An electron in a fourfold-symmetric island with 21 facets

In nm, the crystal is cut out by z ≥ 0, x ≤ 3, x + y ≤ 4, x + z ≤ 4, x + y + z ≤ 5 and x + y + 3z ≤ 11, with their images under x → −x, y → −y and x ↔ y. Bound the lowest eigenvalue λ of the continuum −∇² with hard walls, and the confinement energy 38.1λ/m meV for an effective mass of m = 0.2 electron masses.

Bounds are rounded outwards (lower ones down, upper ones up). Gaps, percentages and energies in meV come from the printed bounds.

facet | copies | corners | area | distance from (0, 0, 3/2) | copies×area/distance
z = 0 | 1 | (−3, −1, 0), (−1, −3, 0), (1, −3, 0), (3, −1, 0), (3, 1, 0), (1, 3, 0), (−1, 3, 0), (−3, 1, 0) | 28 | 3/2 | 56/3
x = 3 | 4 | (3, −1, 0), (3, 1, 0), (3, 1, 1), (3, −1, 1) | 2 | 3 | 8/3
x + y = 4 | 4 | (3, 1, 0), (1, 3, 0), (1, 3, 1), (3, 1, 1) | 2√2 | 2√2 | 4
x + z = 4 | 4 | (3, −1, 1), (3, 1, 1), (1, 1, 3), (1/2, 0, 7/2), (1, −1, 3) | 9√2/2 | 5√2/4 | 72/5
x + y + z = 5 | 4 | (3, 1, 1), (1, 3, 1), (1, 1, 3) | 2√3 | 7√3/6 | 48/7
x + y + 3z = 11 | 4 | (0, 0, 11/3), (1/2, 0, 7/2), (1, 1, 3), (0, 1/2, 7/2) | √11/6 | 13√11/22 | 44/39

The volume is 14 + 8 + 32/3 + 15 + 28/3 + 13/9 = 526/9, and a ball of that volume has a lower level (Faber–Krahn), so λ ≥ 1.702. A trial state that is constant on scaled copies of the surface gives λ ≤ π²Σ(area/distance)/(3×volume) ≈ π²×47.719/(3×58.444), at most 2.687.

The section at height z has the area S = 28 for 0 ≤ z ≤ 1, 46 − 20z + 2z² for 1 ≤ z ≤ 3, 46 − 20z + 2z² for 3 ≤ z ≤ 7/2 and 242 − 132z + 18z² for 7/2 ≤ z ≤ 11/3. By Faber–Krahn in the plane it costs at least V = (2.4048255…)²π/S, so the lowest level of −f″ + Vf is a lower bound. With each slab's least V, integrate −f″ + Vf = 1.89f downwards from f(11/3) = 0:

down to z | largest S | V ≥ | −f′/f
3.6 | 0.08000 | 227 | 19.7
3.4 | 1.120 | 16.2 | 5.11
3.2 | 2.480 | 7.32 | 3.13
3 | 4.000 | 4.54 | 2.27
2.8 | 5.680 | 3.19 | 1.75
2.6 | 7.520 | 2.41 | 1.37
2.4 | 9.520 | 1.90 | 1.08
2.2 | 11.68 | 1.55 | 0.831
2 | 14.00 | 1.29 | 0.608
1.8 | 16.48 | 1.10 | 0.399
1.6 | 19.12 | 0.950 | 0.193
1.4 | 21.92 | 0.828 | −0.021
1.2 | 24.88 | 0.730 | −0.258
1 | 28.00 | 0.648 | −0.539
0.8 | 28.00 | 0.648 | −0.889
0.6 | 28.00 | 0.648 | −1.39
0.4 | 28.00 | 0.648 | −2.30
0.2 | 28.00 | 0.648 | −4.79
0 | 28.00 | 0.648 | −194

With no node, λ ≥ 1.89. Among states even under x → −x and y → −y, Liu's Crouzeix–Raviart bound (11246 faces) puts the first two levels above 2.01 and 4.09. Given the second, Lehmann–Goerisch turns each Ritz upper bound into a lower one, here with polynomials on 101 tetrahedra:

degree | functions | lower | upper | gap/upper | time
2 | 116 | 2.13 | 2.29 | 7.0% | 20 ms
3 | 410 | 2.2092 | 2.2136 | 0.20% | 60 ms
4 | 996 | 2.21121 | 2.21203 | 0.037% | 0.2 s
6 | 3448 | 2.21163 | 2.21178 | 0.0068% | 0.5 s

With 2.21163 ≤ λ ≤ 2.21178, the energy is 421.315 to 421.345 meV, of which Faber–Krahn proves 77% and the slices 85%. The lowest level that is odd under x → −x lies in [3.7732, 3.7760], by the same method, so it is 297.45 to 298.02 meV higher.